Ground-state bootstrap of two planar rotors with dipole-like coupling

The angles φⱼ have period 2π, and nⱼ = −i ∂/∂φⱼ has no cut-off. H = n₁² + 2n₂² + V, with
  V = −9 cos(φ₁ + φ₂) − 3 cos(φ₁ − φ₂).
Bound the ground energy E₀ on both sides.

Bounds are rounded outwards (lower ones down, upper ones up). Gaps and growth factors come from the printed numbers.

The ground state is invariant under (φ₁, φ₂) → (−φ₁, −φ₂) and (φ₁, φ₂) → (φ₁ + π, φ₂ + π). For an angle θ, write i[H, θ] = 2κm with [θ, m] = i, and V′ = i[m, V]. The stationarity of m sin tθ is the recursion 2κt⟨m cos tθ m⟩ = ⟨V′ sin tθ⟩ − ½κt³⟨cos tθ⟩. For instance, at t = 1:
  θ = φ₁ + φ₂: κ = 3, m = (n₁ + 2n₂)/3, V′ = 9 sin(φ₁ + φ₂) − sin(φ₁ − φ₂)
    ⟨m cos θ m⟩ = (9 + ⟨cos 2φ₁⟩ − 3⟨cos(φ₁ + φ₂)⟩ − ⟨cos 2φ₂⟩ − 9⟨cos(2φ₁ + 2φ₂)⟩)/12
  θ = φ₁ − φ₂: κ = 3, m = (n₁ − 2n₂)/3, V′ = −3 sin(φ₁ + φ₂) + 3 sin(φ₁ − φ₂)
    ⟨m cos θ m⟩ = 0.25 + 0.25⟨cos 2φ₁⟩ − 0.25⟨cos(φ₁ − φ₂)⟩ − 0.25⟨cos 2φ₂⟩ − 0.25⟨cos(2φ₁ − 2φ₂)⟩

For a real periodic F, H is the local energy ε = (H exp F)/exp F plus a positive form in the operators ∂ⱼ − ∂ⱼF. Take
  F = cos(φ₁ + φ₂) + 0.5 cos(φ₁ − φ₂)
  ∂₁F = −sin(φ₁ + φ₂) − 0.5 sin(φ₁ − φ₂)
  ∂₂F = −sin(φ₁ + φ₂) + 0.5 sin(φ₁ − φ₂)
  ε = −1.875 − 0.5 cos 2φ₁ − 6 cos(φ₁ + φ₂) − 1.5 cos(φ₁ − φ₂) + 0.5 cos 2φ₂ + 1.5 cos(2φ₁ + 2φ₂) + 0.375 cos(2φ₁ − 2φ₂)
A sum of squares proves ε ≥ −7.8, so E₀ ≥ −7.8. With more harmonics,
  F = 0.11 cos 2φ₁ + 1.35 cos(φ₁ + φ₂) + 0.65 cos(φ₁ − φ₂) − 0.02 cos 2φ₂ − 0.07 cos(2φ₁ + 2φ₂) − 0.03 cos(2φ₁ − 2φ₂)
  ε = −3.4281 − 0.4535 cos 2φ₁ − 4.474 cos(φ₁ + φ₂) − 1.122 cos(φ₁ − φ₂) + 0.7615 cos 2φ₂ + 0.0158 cos 4φ₁ + 0.388 cos(3φ₁ + φ₂) + 0.224 cos(3φ₁ − φ₂) + 1.89375 cos(2φ₁ + 2φ₂) + 0.27375 cos(2φ₁ − 2φ₂) − 0.199 cos(φ₁ + 3φ₂) − 0.133 cos(φ₁ − 3φ₂) + 0.01 cos 4φ₂ − 0.0308 cos(4φ₁ + 2φ₂) − 0.0132 cos(4φ₁ − 2φ₂) − 0.567 cos(3φ₁ + 3φ₂) − 0.117 cos(3φ₁ − 3φ₂) + 0.0112 cos(2φ₁ + 4φ₂) + 0.0048 cos(2φ₁ − 4φ₂) + 0.0294 cos(4φ₁ + 4φ₂) + 0.0054 cos(4φ₁ − 4φ₂)
Now ε ≥ −6.97, so E₀ ≥ −6.97.

At level L, an operator O combines products of up to L of V's exponentials, and of up to L − 1 with one nⱼ. Every state has ⟨O†O⟩ ≥ 0, and the ground state is stationary and has ⟨O†[H, O]⟩ ≥ 0 too. The least and greatest ⟨H⟩ that they allow bound E₀, by exactly checked semidefinite duals. The gap is from the lower bound to the best trial energy, relative to the zero-point energy, E₀ − min V ≈ 5.29.

L | operators | lower, from ⟨O†O⟩ alone | lower | upper | gap | seconds
1 | 7 | −7.32 | −7.17 | none | 0.086 | 0.07
2 | 23 | −6.768 | −6.724 | −5.46 | 0.0020 | 0.2
3 | 51 | −6.7234 | −6.71358 | −6.49 | 3.7×10⁻⁵ | 1
4 | 91 | −6.7157 | −6.7133908 | −6.58 | 1.3×10⁻⁶ | 8

Trial states give E₀ ≤ −6.47 (a product state) and E₀ ≤ −6.7133838 (all |nⱼ| ≤ 15). The bootstrap's upper bound can't pass about −6.679, the ground energy with n shifted by (0, 0.5), whose commutators are the same. With constraints left out at level 2:

restriction | lower | distance from the best trial energy grows by
no exponential multiplies an nⱼ | −6.83 | ×11
only multiples of one term's angle | −6.726 | ×1.2
⟨O†[H, O]⟩ ≥ 0 only at level 1, stationarity kept | −6.766 | ×5.0
no new operator uses φ₁ + φ₂ | −6.99 | ×26
no new operator uses φ₁ − φ₂ | −6.90 | ×18

The constraints bound other means too. The last two columns are uncertified.

mean of | certified at level 2, with ⟨H⟩ ≤ the trial energy | an optimum of ⟨O†O⟩ ≥ 0 at level 1 | product state
cos(φ₁ − φ₂) | [0.609, 0.657] | 0.66 | 0.75
cos(φ₁ + φ₂) | [0.7930, 0.7986] | 0.80 | 0.75
n₁² | [0.894, 0.983] | 0.75 | 1.06
n₁n₂ | [0.270, 0.320] | 0.25 | 0 within 10⁻⁴
n₂² | [0.693, 0.728] | 0.56 | 0.75

The harmonic approximation min V + ½Σω, with min V ≈ −12 and ω ≈ 3.90, 7.54, gives −6.28, which is provably too high.